Raising a lower bound with cutting planes, one fixed square at a time: one Si–O σ bond and one lone pair of the cation [NH3+]C[SiH]=O with its Si–O bond stretched to 2.10 Å

The cation CH₆NOSi⁺ (SMILES [NH3+]C[SiH]=O), with its Si–O bond stretched from 1.51 to 2.10 Å. We keep 4 electrons in 3 atom-centred combinations of RHF/6-31G* orbitals, and freeze the other 36. They are 1 = sp(Si→O), 2 = p(O→Si), 3 = p(O).

Let a_p and b_p remove an up and a down electron from orbital p, and E_pq = a_p†a_q + b_p†b_q. Then H = Σ h_pq E_pq + ½ Σ (pq|rs) (E_pq E_rs − δ_qr E_ps) is defined by these rounded integrals, with h_pq = h_qp and (pq|rs) = (qp|rs) = (rs|pq). Any others are set to zero. That can drop small repulsion integrals, apart from their mean field, which we add to h. With that and the rounding, this H is only a model of the active space. Energies are in millihartree.
h11 = −1638, h22 = −2279, h33 = −2133, h12 = −196, h13 = 1, h23 = 1
(11|11) = 497, (11|22) = 348, (11|33) = 321, (22|22) = 812, (22|33) = 671, (33|33) = 693
(12|12) = 10, (13|13) = 11, (23|23) = 41
(11|12) = 27, (22|12) = −15, (33|12) = −13
(13|23) = 3

E₀ is the lowest energy of this finite-basis H for N↑ = 2 up and N↓ = 2 down electrons. Write u_p = a_p†a_p and d_p = b_p†b_p for the occupations. ⟨H⟩ is linear in the moments, the expectation values of normal-ordered products, which make up the reduced density matrices (RDMs). As H is real, we can take the state to be real, so that a product and its adjoint have the same moment. We also average every state over exchanging up and down, so that ⟨d1⟩ = ⟨u1⟩ and so on. Minimizing ⟨H⟩ over all values of the moments that meet a chosen set of necessary conditions is a semidefinite program, and gives a lower bound (the variational 2-RDM method, or bootstrap).

The N-representability conditions that we impose are:
- Sum rules: ⟨(N↑ − 2)X⟩ = ⟨(N↓ − 2)X⟩ = 0, where X is 1, a_p†a_q or b_p†b_q.
- Box bounds: a product of occupations has a moment between 0 and 1, and any other moment is within ±0.5.
- ⟨A†A⟩ ≥ 0 for each single operator A that is a product of one or two creators or annihilators.
- The square O†O has ⟨O†O⟩ ≥ 0 for every real combination O of the operators in a chosen basis, so that their moment matrix ⟨A†B⟩ is positive semidefinite. It has a block for each way of changing N↑ and N↓, up to exchanging them: a†a (with b†b and 1), a†b, aa, ba, a†a†, a†b†, a and a†. Complete blocks give the P (pair), Q (hole pair) and G (particle–hole) conditions. With only two holes, Q alone would already be exact.

This H is small enough to diagonalize, so we do that first. To make a trial state, we take the main kets of the exact lowest state, and optimize and round their amplitudes. This trial state, which we don't normalize, gives an upper bound. In its kets, pq creates the singlet pair a_p†b_q† + a_q†b_p†, and pp creates a_p†b_p†.
ψ = 50|12 33⟩ + 46|11 33⟩ + 29|22 33⟩ − 5|11 22⟩
Its energy is U ≈ −5521.452, and its correlation energy, counted from the determinant of its most occupied natural orbitals, is 23. The orbitals hold 1.16, 0.84 and 1.99 electrons, each rounded separately. By the gap we mean U minus the lower bound, and by a gain or loss a rise or fall of the lower bound. We also solve with complete blocks beforehand, and use that bound and E₀ to judge our progress and decide when to stop.

We start with an empty basis. The bound is then −5830.

Instead of enlarging the basis, we now add cutting planes: single conditions ⟨O†O⟩ ≥ 0, in which O has up to 3 terms with fixed coefficients. The problem is then a linear program. The most violated cut on a few operators is the lowest eigenvector of their moment matrix at the minimizer. We also try 1 − θ times that matrix plus θ times the trial state's, which favours an O that nearly annihilates ψ. The eigenvectors are scaled and rounded to integers.

If the square averages to −v at the minimizer and to s in ψ, then moving the minimizer a fraction v/(v + s) of the way to ψ satisfies the cut. So its gain has the ceiling gap × v/(v + s). At each step we search all the operators, in the basis or not, for small sets that give a violated cut, and shortlist up to ten by cheap estimates that use ψ. We make their cuts for θ = 0, 0.5, 0.8 and 0.95, and discard any that the minimizer satisfies. We try the rest by solving again, and keep the best. Those that we show or work through are picked afterwards: the winner, and a random sample that favours cuts from the same set. Choices are made before rounding, and ties or very near ties are broken arbitrarily. Gains, losses and computed bounds follow from the rounded gaps, so a very small gain or loss shows as zero. Moments, matrix entries, weights and other diagnostics are each rounded from unrounded values, so they can disagree in the last digits, or show as zero when small. Numbers are computed in floating point unless they are called proved. Proved bounds are rounded outwards, and the windows between them come from the printed numbers, as do percentages. By the minimizer we mean the optimal moments, taken near their analytic centre if they aren't unique.

Steps 1 to 5, showing only what we keep:
step | gap | θ | O | ⟨O†O⟩ | in ψ | ceiling | gain
1 | 309 | 0 | 2 a1†b1† + a1†b2† | −1.5 | 0.01 | 307 | 60
2 | 248.5 | 0 | a2†b2† + a3†b3† | −1.0 | 0.21 | 205 | 41.0
3 | 207.5 | 0 | a2†b3† + a3†b2† | −1.0 | 0 | 208 | 27.0
4 | 180.5 | 0.8 | 3 a1†a3 + 2 a2†a3 + b1†b3 | −9.0 | 0.86 | 165 | 26.0
5 | 154.5 | 0.5 | 2 a1†b2 − a2†b1 + a2†b2 | −3.5 | 0.37 | 140 | 16.7

The dual solution is a certificate: it writes ⟨H⟩ as the bound plus nonnegative terms, such as weighted squares. A term's slack is its value in ψ, so the slacks add up to the gap and show where the bound, or ψ, falls short. In a tight certificate, an operator's square can therefore have a large weight only if the operator nearly annihilates ψ. A certificate's split into squares isn't unique, so squares that we quote in different places can come from different splits.

Step 6. The gap is 137.8. We try 13 cuts, and show 5.
Terms with most slack, taking at most one from each block: the square of a1†b1† with weight 310 has 33; the square of a2†b2† with weight 107 has 28; 20(0.5 + ⟨a1†b2†b1a2⟩) has 16.
The minimizer has ⟨a1†b1†b3a3⟩ = −0.5 (−0.02 in ψ; coefficient 22 in ⟨H⟩, counting every term with this moment) and ⟨a1†b2†b3a3⟩ = −0.5 (0.03 in ψ; coefficient 12 in ⟨H⟩). For A = a1†b1†, B = a3†b3† and C = a1†b2†,
⟨A†A⟩ = 1 − 2⟨u1⟩ + ⟨u1d1⟩ = 0
⟨A†B⟩ = ⟨a1†b1†b3a3⟩ = −0.5, ⟨B†B⟩ = 1 − 2⟨u3⟩ + ⟨u3d3⟩ = 0
⟨A†C⟩ = −⟨a1†a2⟩ + ⟨d1a1†a2⟩ = −0.12, ⟨B†C⟩ = ⟨a1†b2†b3a3⟩ = −0.5, ⟨C†C⟩ = 1 − ⟨u1⟩ − ⟨u2⟩ + ⟨u1d2⟩ = 0.5
In ψ, these entries are 0.1054; −0.01817, 0.0031; −0.1817, 0.0313, 0.313.
θ | O | ⟨O†O⟩ | in ψ | ceiling | gain
0 | 2A + 2B + C | −6.0 | <0.01 | 138 | 16.5
0 | a1†a2 − d1 + b1†b2 | −1.3 | 0.53 | 98 | 12.5
0.5 | 2 b3†b1 + a1†a3 + a2†a3 | −4.0 | 0.12 | 134 | 9.1
0.95 | 3 a3†b3† + a1†b1† | −3.0 | 0.02 | 137 | 11.0
0 | a1†b3† − a3†b2† | −1.0 | 0 | 138 | 1.3
We keep the square of 2 a1†b1† + 2 a3†b3† + a1†b2†. The operator a1†b2† + 1.2 a1†b1† puts an electron into the bonding combination of p(O→Si) and sp(Si→O), φ2 + 1.2φ1 (where φ_p is orbital p), which already holds 0.98 down electrons. So its square averages to only 0.029 in ψ, against 0.31 for a1†b2† alone.

Step 7. The gap is 121.3. We try 14 cuts, and show 8.
The minimizer has ⟨u1d2⟩ = 0.5 (0.32 in ψ) and ⟨u1⟩ = 0.5 (0.58 in ψ). For A = a2†b1 and B = a1†b1,
⟨A†A⟩ = ⟨u1⟩ − ⟨u1d2⟩ = 0
⟨A†B⟩ = −⟨d1a1†a2⟩ = −0.375, ⟨B†B⟩ = ⟨u1⟩ − ⟨u1d1⟩ = 0.5
In ψ, these entries are 0.265; −0.2881, 0.313.
θ | O | ⟨O†O⟩ | in ψ | ceiling | gain
0 | 2A + B | −1.0 | 0.22 | 99 | 1.6
0.5 | 3A + 2B | −2.5 | 0.18 | 113 | 36.8
0.8 | 4A + 3B | −4.5 | 0.14 | 118 | 54.4
0.95 | 7A + 6B | −14 | 0.1 | 120 | 70.6
0 | a2a1 + a3a1 − a3a2 | −2.0 | 0.06 | 118 | 4.0
0.5 | 3 a1†b1† + a1†b2† | −0.25 | 0.17 | 72 | 1.6
0.5 | 3 a1†b1† + a2†b1† | −0.25 | 0.17 | 72 | 1.6
0 | a1†b3† + a3†b1† | −1.0 | 0 | 121 | 1.0
We keep the square of 7 a2†b1 + 6 a1†b1. The operator a1†b1 + 0.8 a2†b1 puts an electron into the bonding combination of sp(Si→O) and p(O→Si), φ1 + 0.8φ2, which already holds 0.98 up electrons. So its square averages to only 0.022 in ψ, against 0.31 for a1†b1 alone.

Step 8. The gap is 50.7. We try 14 cuts, and show 8.
Terms with most slack: 20(0.5 + ⟨a1†b2†b1a2⟩) has 16; the square of a2†b2† + a3†b3† with weight 41 has 9.
The minimizer has ⟨a1†b2†b1a2⟩ = −0.5 (0.31 in ψ; coefficient 20 in ⟨H⟩). For A = b2a1, B = b1a2 and C = b1a1,
⟨A†A⟩ = ⟨u1d2⟩ = 0.17
⟨A†B⟩ = ⟨a1†b2†b1a2⟩ = −0.5, ⟨B†B⟩ = ⟨u1d2⟩ = 0.17
⟨A†C⟩ = ⟨d1a1†a2⟩ = 0.457, ⟨B†C⟩ = ⟨d1a1†a2⟩ = 0.46, ⟨C†C⟩ = ⟨u1d1⟩ = 0.66
In ψ, these entries are 0.316; 0.313, 0.316; 0.288, 0.288, 0.268.
θ | O | ⟨O†O⟩ | in ψ | ceiling | gain
0 | 2A + 2B − C | −5.6 | 3.0 | 33 | 14.1
0.5 | C − A − B | −1.8 | 0.37 | 42 | 17.9
0.8 | 3C − 2A − 2B | −7.7 | 0.53 | 47 | 19.2
0.95 | 2C − A − B | −1.7 | 0.03 | 50 | 13.6
0 | a1†b1 − a2†b2 | −0.66 | 1.3 | 17.1 | 6.6
0.5 | a1†b2† + a2†b1† | −0.66 | 1.3 | 17.1 | 6.6
0.8 | a1†b3† − a3†b2† | −1.0 | 0 | 51 | 1.4
0.8 | 4 a3†b3† + a2†b2† | −2.0 | 0.08 | 49 | 9.2
We keep the square of 3 b1a1 − 2 b2a1 − 2 b1a2. The operator b1a2 − 0.8 b1a1 takes an electron from the antibonding combination of p(O→Si) and sp(Si→O), φ2 − 0.8φ1, which holds only 0.03 up electrons. So its square averages to only 0.027 in ψ, against 0.32 for b1a2 alone.

Step 9. The gap is 31.5. We try 11 cuts, and show 6.
Terms with most slack: the square of a2†b2† + a3†b3† with weight 41 has 9; 129(0.5 − ⟨a1†a2⟩) has 3.9.
The minimizer has ⟨u2a1†a3⟩ = −0.5 (0.00 in ψ; coefficient 0 in ⟨H⟩) and ⟨u1a2†a3⟩ = −0.5 (0.00 in ψ; coefficient 0 in ⟨H⟩). For A = u2, B = a3†a1 and C = a2†a1,
⟨A†A⟩ = ⟨u2⟩ = 0.17
⟨A†B⟩ = ⟨u2a1†a3⟩ = −0.5, ⟨B†B⟩ = ⟨u1⟩ − ⟨u1u3⟩ = 0
⟨A†C⟩ = ⟨a1†a2⟩ = 0.5, ⟨B†C⟩ = −⟨u1a2†a3⟩ = 0.5, ⟨C†C⟩ = ⟨u1⟩ − ⟨u1u2⟩ = 0.83
In ψ, these entries are 0.422; 0, 0.003; 0.47, 0, 0.58.
θ | O | ⟨O†O⟩ | in ψ | ceiling | gain
0 | 2A + 2B − C | −6.5 | 0.40 | 30 | 3.3
0.8 | 3B − 2C + 2A | −12 | 0.3 | 31 | 4.0
0.95 | 6B + 4A − 3C | −44 | 0.8 | 31 | 3.7
0.8 | 3 a2a1 + 2 a3a1 − 2 a3a2 | −12 | 0.3 | 31 | 4.0
0.95 | a1†b3† − a3†b2† | −1.0 | 0 | 32 | 1.4
0.5 | 2 a1† − 2 a3† + a2† | −6.5 | 0.39 | 30 | 3.3
We keep the square of 3 a3†a1 − 2 a2†a1 + 2 u2. The operator u2 − 0.8 a2†a1 takes an electron from the antibonding combination of p(O→Si) and sp(Si→O), φ2 − 0.8φ1, which holds only 0.03 up electrons. So its square averages to only 0.040 in ψ, against 0.42 for u2 alone.

Step 10. The gap is 27.46. We try 7 cuts, and show 4.
The minimizer has ⟨a1†b3†b2a3⟩ = 0.5 (0.00 in ψ; coefficient 12 in ⟨H⟩). For A = a3†a1 and B = b3†b2,
⟨A†A⟩ = ⟨u1⟩ − ⟨u1u3⟩ = 0
⟨A†B⟩ = ⟨a1†b3†b2a3⟩ = 0.5, ⟨B†B⟩ = ⟨u2⟩ − ⟨u2u3⟩ = 0
In ψ, these entries are 0.003; 0, 0.003.
θ | O | ⟨O†O⟩ | in ψ | ceiling | gain
0 | A − B | −1.0 | 0.01 | 27.2 | 1.33
0.95 | a3†a2 − b3†b1 | −1.0 | 0.01 | 27.2 | 1.33
0.5 | a1†b2 + a3†b3 | −1.0 | 0.11 | 24.7 | 1.33
0.8 | a1†b3† − a3†b2† | −1.0 | 0 | 27.5 | 1.33
We keep the square of a3†a1 − b3†b2. Since b3†b2 puts an electron into the nearly full p(O), it nearly annihilates ψ, and its square averages to only 0.0031 there.

Step 11. The gap is 26.13. We try 17 cuts, and show 6.
The minimizer has ⟨a2†b2†b3a3⟩ = −0.33 (−0.03 in ψ; coefficient 82 in ⟨H⟩). For A = a3†b3† and B = a2†b2†,
⟨A†A⟩ = 1 − 2⟨u3⟩ + ⟨u3d3⟩ = 0
⟨A†B⟩ = ⟨a2†b2†b3a3⟩ = −0.33, ⟨B†B⟩ = 1 − 2⟨u2⟩ + ⟨u2d2⟩ = 0.66
In ψ, these entries are 0.003; −0.029, 0.265.
θ | O | ⟨O†O⟩ | in ψ | ceiling | gain
0 | 2A + B | −0.66 | 0.16 | 21.0 | 1.69
0.5 | 3A + B | −1.3 | 0.12 | 23.9 | 1.69
0.8 | 4A + B | −2.0 | 0.08 | 25.1 | 1.69
0.95 | 6A + B | −3.3 | 0.03 | 25.9 | 1.69
0 | 2 a3†a2 + 2 b1†b3 + b2†b3 | −5.8 | 0.52 | 24.0 | 0.73
0.8 | 6 a3†b2 − a2†b3 | −3.1 | 0.35 | 23.5 | 1.50
We keep the square of 2 a3†b3† + a2†b2†. Since a3†b3† puts an electron into the nearly full p(O), it nearly annihilates ψ, and its square averages to only 0.0031 there.

Step 12. The gap is 24.44. We try 13 cuts, and show 5.
The minimizer has ⟨a1†b3†b1a3⟩ = −0.29 (0.00 in ψ; coefficient 22 in ⟨H⟩) and ⟨u1d3⟩ = 0.38 (0.58 in ψ). For A = a1†b3† and B = a3†b1†,
⟨A†A⟩ = 1 − ⟨u1⟩ − ⟨u3⟩ + ⟨u1d3⟩ = 0
⟨A†B⟩ = ⟨a1†b3†b1a3⟩ = −0.29, ⟨B†B⟩ = 1 − ⟨u1⟩ − ⟨u3⟩ + ⟨u1d3⟩ = 0
In ψ, these entries are 0; 0, 0.
θ | O | ⟨O†O⟩ | in ψ | ceiling | gain
0 | A + B | −0.58 | 0 | 24.4 | 1.15
0 | 4 a2†a1 − 3 u2 | −0.35 | 1.8 | 4.0 | 1.31
0 | 2 b3†b1 + a2†a3 + a3†a1 | −2.8 | 0.72 | 19.4 | 0.69
0 | 4 b2†b1 − 3 d2 | −0.35 | 1.8 | 4.0 | 1.31
0.95 | 5 a1†b1† + 3 a1†b2† | −0.65 | 0.003 | 24.3 | 8.47
We keep the square of 5 a1†b1† + 3 a1†b2†. The operator a1†b1† + 0.8 a1†b2† puts an electron into the bonding combination of sp(Si→O) and p(O→Si), φ1 + 0.8φ2, which already holds 0.98 down electrons. So its square averages to only 0.015 in ψ, against 0.11 for a1†b1† alone.

Step 13. The gap is 15.97. We try 14 cuts, and show 8.
The minimizer has ⟨a2†b2†b3a3⟩ = −0.12 (−0.03 in ψ; coefficient 82 in ⟨H⟩). For A = a3†b3† and B = a2†b2†,
⟨A†A⟩ = 1 − 2⟨u3⟩ + ⟨u3d3⟩ = 0
⟨A†B⟩ = ⟨a2†b2†b3a3⟩ = −0.118, ⟨B†B⟩ = 1 − 2⟨u2⟩ + ⟨u2d2⟩ = 0.472
In ψ, these entries are 0.00313; −0.0288, 0.265.
θ | O | ⟨O†O⟩ | in ψ | ceiling | gain
0 | 4A + B | −0.47 | 0.085 | 13.5 | 4.84
0.5 | 5A + B | −0.71 | 0.055 | 14.8 | 5.80
0.8 | 6A + B | −0.94 | 0.032 | 15.4 | 6.45
0.95 | 8A + B | −1.4 | <0.01 | 16.0 | 6.22
0 | 2 a3†a2 + 2 b1†b3 + b2†b3 | −4.6 | 0.52 | 14.3 | 0.57
0 | a1†b1 + a2†b2 | −0.26 | 0 | 16.0 | 2.88
0.8 | 11 a3†b2 − a2†b3 | −1.9 | 0.32 | 13.7 | 3.65
0 | b2a1 − b1a2 | −0.26 | 0.006 | 15.6 | 2.88
We keep the square of 6 a3†b3† + a2†b2†. To see why a3†b3† and a2†b2† go together, note that a3†b3†|11 22⟩ = a2†b2†|11 33⟩. These kets have amplitudes −5 and 46 in ψ, so they cancel in a3†b3† + 0.11 a2†b2†. Its square averages to less than 0.000001 in ψ, against 0.0031 for a3†b3† alone.

Step 14. The gap is 9.52. We try 25 cuts, and show 7.
Terms with most slack: the square of a1†a3 + 0.67 a2†a3 + 0.33 b1†b3 with weight 33 has 3.2; the square of a1†b2 − 0.5 a2†b1 + 0.5 a2†b2 with weight 20 has 1.8; the square of b1a1 − 0.67 b2a1 − 0.67 b1a2 with weight 23 has 1.3.
The minimizer has ⟨a1†b2†b3a3⟩ = −0.5 (0.03 in ψ; coefficient 12 in ⟨H⟩). For A = a1†b2†, B = a3†b3† and C = a2†b2†,
⟨A†A⟩ = 1 − ⟨u1⟩ − ⟨u2⟩ + ⟨u1d2⟩ = 0.23
⟨A†B⟩ = ⟨a1†b2†b3a3⟩ = −0.5, ⟨B†B⟩ = 1 − 2⟨u3⟩ + ⟨u3d3⟩ = 0
⟨A†C⟩ = −⟨a1†a2⟩ + ⟨d2a1†a2⟩ = −0.37, ⟨B†C⟩ = ⟨a2†b2†b3a3⟩ = −0.04, ⟨C†C⟩ = 1 − 2⟨u2⟩ + ⟨u2d2⟩ = 0.47
In ψ, these entries are 0.3132; 0.0313, 0.00313; −0.28815, −0.0288, 0.2651.
θ | O | ⟨O†O⟩ | in ψ | ceiling | gain
0 | 2A + 2B + C | −4.3 | 0.51 | 8.5 | 0.53
0.8 | A + C + B | −1.1 | 0.01 | 9.4 | 0.56
0.95 | 6B + 5C + 4A | −26 | 0 | 9.5 | 0.54
0.5 | a1†b1 + a2†b2 | −0.26 | 0 | 9.5 | 0.97
0.8 | b1a1 − b2a1 | −0.046 | 0.0083 | 8.1 | 1.38
0.5 | b2a1 − b1a2 | −0.26 | 0.006 | 9.3 | 0.97
0 | 2 a2†b1† + 2 a3†b3† + a2†b2† | −4.3 | 0.51 | 8.5 | 0.53
We keep the square of b1a1 − b2a1. Note that b1a1|11 33⟩ = b2a1|12 33⟩. These kets have amplitudes 46 and 50 in ψ, so they cancel in b1a1 − 0.92 b2a1. Its square averages to 0.0058 in ψ, against 0.27 for b1a1 alone.

Step 15. The gap is 8.14. We try 22 cuts, and show 7.
The minimizer has ⟨a1†b2†b3a3⟩ = −0.5 (0.03 in ψ; coefficient 12 in ⟨H⟩). For A = a1†a3, B = b3†b2 and C = a2†a3,
⟨A†A⟩ = ⟨u3⟩ − ⟨u1u3⟩ = 0.41
⟨A†B⟩ = ⟨a1†b2†b3a3⟩ = −0.5, ⟨B†B⟩ = ⟨u2⟩ − ⟨u2u3⟩ = 0
⟨A†C⟩ = −⟨u3a1†a2⟩ = −0.47, ⟨B†C⟩ = ⟨a2†b2†b3a3⟩ = −0.02, ⟨C†C⟩ = ⟨u3⟩ − ⟨u2u3⟩ = 0.59
In ψ, these entries are 0.42; 0.031, 0.003; −0.47, −0.03, 0.58.
θ | O | ⟨O†O⟩ | in ψ | ceiling | gain
0 | 2A + 2B + C | −3.7 | 0.52 | 7.1 | 0.47
0.5 | 4B + 3A + 2C | −12 | 0.8 | 7.6 | 0.50
0.95 | 2B + A + C | −2.0 | 0.08 | 7.8 | 0.51
0.5 | 4 a3†b2 − 3 a1†b3 − 2 a2†b3 | −12 | 0.8 | 7.6 | 0.51
0.8 | a1†b2† + a2†b2† + a3†b3† | −1.1 | 0.01 | 8.1 | 0.56
0.8 | 3 a3†b3† + a1†b2† | −2.7 | 0.53 | 6.8 | 0.45
0.8 | 3 a3†b3† + a2†b1† | −2.7 | 0.53 | 6.8 | 0.45
We keep the square of a1†b2† + a2†b2† + a3†b3†. Note that a2†b2†|11 33⟩ = −a1†b2†|12 33⟩. These kets have amplitudes 46 and 50 in ψ, so they cancel in a2†b2† + 0.92 a1†b2†. Its square averages to 0 in ψ, against 0.27 for a2†b2† alone.

Step 16. The gap is 7.58. We try 11 cuts, and show 8.
The minimizer has ⟨a1†b3†b1a3⟩ = −0.14 (0.00 in ψ; coefficient 22 in ⟨H⟩). For A = a3†b3 and B = a1†b1,
⟨A†A⟩ = ⟨u3⟩ − ⟨u3d3⟩ = 0
⟨A†B⟩ = −⟨a1†b3†b1a3⟩ = 0.142, ⟨B†B⟩ = ⟨u1⟩ − ⟨u1d1⟩ = 0.32
In ψ, these entries are 0; 0, 0.31.
θ | O | ⟨O†O⟩ | in ψ | ceiling | gain
0 | 3A − B | −0.53 | 0.31 | 4.8 | 0.16
0.5 | 4A − B | −0.82 | 0.31 | 5.5 | 0.17
0.8 | 8A − B | −2.0 | 0.31 | 6.6 | 0.20
0.95 | 32A − B | −8.8 | 0.31 | 7.3 | 0.13
0.8 | a3†a1 + b3†b1 | −0.28 | 0.006 | 7.4 | 0.20
0.95 | 3 a3†b3 − 2 a1†b1 − 2 a2†b1 | −1.7 | 0.01 | 7.5 | 0.22
0.8 | 2 a3†b3 − a1†b1 − a2†b2 | −0.45 | 0 | 7.6 | 0.32
0.5 | a1†b3† + a3†b1† | −0.28 | 0 | 7.6 | 0.23
We keep the square of 2 a3†b3 − a1†b1 − a2†b2. Note that a2†b2|12 33⟩ = −a1†b1|12 33⟩. So this ket of ψ is annihilated by a2†b2 + a1†b1. Its square averages to 0 in ψ, against 0.31 for a2†b2 alone.

Step 17, showing only what we keep:
step | gap | θ | O | ⟨O†O⟩ | in ψ | ceiling | gain
17 | 7.26 | 0.95 | 15 a2†b1 + 14 a1†b1 | −6.8 | 0.01 | 7.2 | 0.24

With 17 cuts, the bound is −5528.47 and the gap is 7.02. We stop here to keep the program small. These are the cuts' weights in the final certificate, and what each is now worth:
step | gain when added | weight now | loss if removed now
1 | 60 | 11 | 0.80
2 | 41.0 | 0 | 0.00
3 | 27.0 | 39 | 33.9
4 | 26.0 | 3.0 | 3.85
5 | 16.7 | 5.0 | 14.46
6 | 16.5 | 2.7 | 13.97
7 | 70.6 | 6.5 | 8.99
8 | 19.2 | 2.7 | 15.54
9 | 4.0 | 0.33 | 3.91
10 | 1.33 | 0 | 0.00
11 | 1.69 | 0 | 0.00
12 | 8.47 | 28 | 16.34
13 | 6.45 | 6.7 | 3.48
14 | 1.38 | 0 | 0.00
15 | 0.56 | 0.50 | 0.55
16 | 0.32 | 1.0 | 0.47
17 | 0.24 | 0.32 | 0.24
Putting the cuts' terms into the basis instead (21 more operators), so that the solver can choose the coefficients, leaves a gap of 0.057.

For comparison, we can always take the most violated cut that we find, with θ = 0. That gives these cuts and gaps: a1†b1† + a2†b2† + a3†b3† → 277.5; a1†b2 + a2†b1 − a3†b3 → 272.5; a1†b2† + a2†b1† + a3†b3† → 264.5; 2 a3†a2 + 2 b3†b2 + 1 → 262.0; a1†b1† + a1†b2† + a2†b1† → 247.0; 2 a3†a1 + 2 b3†b1 + 1 → 243.5; a1†a3 + a2†a3 + b3†b2 → 231.5; a1†b1† + a1†b2† − a3†b3† → 211.5; a1†b1 + a2†b2 − a3†b3 → 193.0; a1†b2 + a2†b1 + a3†b3 → 183.0. After as many cuts, the search above had 26.13.

Completing every block, which gives all of P, Q and G, would leave a gap of 0.018. Adding the T1 and T2 conditions as well, ⟨O†O + OO†⟩ ≥ 0 for every cubic O, would leave 0.018.

For a proof in whole numbers, we take the conditions that we chose, and leave out operators or split blocks wherever that loses little. We then search for whole numbers near their sum-of-squares certificate for 10⟨H⟩, by lattice reduction and simulated annealing, having found nothing good enough for ⟨H⟩, 2⟨H⟩ or 4⟨H⟩.

Single squares, with |O|² = O†O: 30|3 a1†a3 + 2 a2†a3 + b1†b3|² + 3|3 a3†a1 − 2 a2†a1 + 2 u2|² + 50|2 a1†b2 − a2†b1 + a2†b2|² + 65|7 a2†b1 + 6 a1†b1|² + 10|2 a3†b3 − a1†b1 − a2†b2|² + 3|15 a2†b1 + 14 a1†b1|² + 28|3 b1a1 − 2 b2a1 − 2 b1a2|² + 1816|a1†b3†|² + 124|2 a1†b1† + a1†b2†|² + 279|5 a1†b1† + 3 a1†b2†|² + 390|a2†b3† + a3†b2†|² + 28|2 a1†b1† + 2 a3†b3† + a1†b2†|² + 68|6 a3†b3† + a2†b2†|² + 3|a1†b2† + a2†b2† + a3†b3†|²
Sum rules: (N↑ − 2)(−19697 + 158 u1 − 256 a1†a2 − 40 a1†a3 + 6351 u2 − 40 a2†a3 + 6369 u3 + 72 d1 − 506 b1†b2 + 8108 d2 + 4532 d3)
Subtract the averages of all these from 10⟨H⟩. For example, these coefficients of 10⟨H⟩ split as follows:
⟨a1†a2⟩: −7840 = −9108 (single squares) + 1268 (sum rules)
⟨d1a1†a2⟩: 1080 = 1586 (single squares) − 506 (sum rules)
⟨u3a1†a2⟩: −640 = −360 (single squares) − 256 (sum rules) − 24 (remainder)
⟨a1†b2†b1a2⟩: 200 = 204 (single squares) − 4 (remainder)
⟨a1†b1†b2a2⟩: 200 = 200 (single squares)
⟨d2a1†a2⟩: −600 = −94 (single squares) − 506 (sum rules)
⟨d3a1†a2⟩: −520 = −506 (sum rules) − 14 (remainder)
⟨a1†b1†b3a3⟩: 220 = 224 (single squares) − 4 (remainder)
⟨a1†b2†b3a3⟩: 120 = 118 (single squares) + 2 (remainder)
⟨a2†b2†b3a3⟩: 820 = 822 (single squares) − 2 (remainder)
The remainder is −54873 − 268⟨u3⟩ + 263⟨u1u2⟩ + ⟨u1d1⟩ + ⟨u2d2⟩ − 125⟨u3d3⟩ + 4⟨u1a2†a3⟩ + 4⟨u2a1†a3⟩ − 24⟨u3a1†a2⟩ − 14⟨d3a1†a2⟩ − 4⟨a1†b2†b1a2⟩ − 4⟨a1†b1†b3a3⟩ + 2⟨a1†b2†b3a3⟩ − 2⟨a2†b2†b3a3⟩, which by the box bounds is at least −55295.
So E₀ ≥ −55295/10. The computed bound was −5528.47, so this shorter proof gives up 1.03.

With the trial state, we have proved −5529.50 ≤ E₀ ≤ −5521.45, a window of 8.05, or 35% of ψ's correlation energy. Our earlier diagonalization gave E₀ ≈ −5521.47, so the lower bound is off by 8.03 and the upper by 0.02.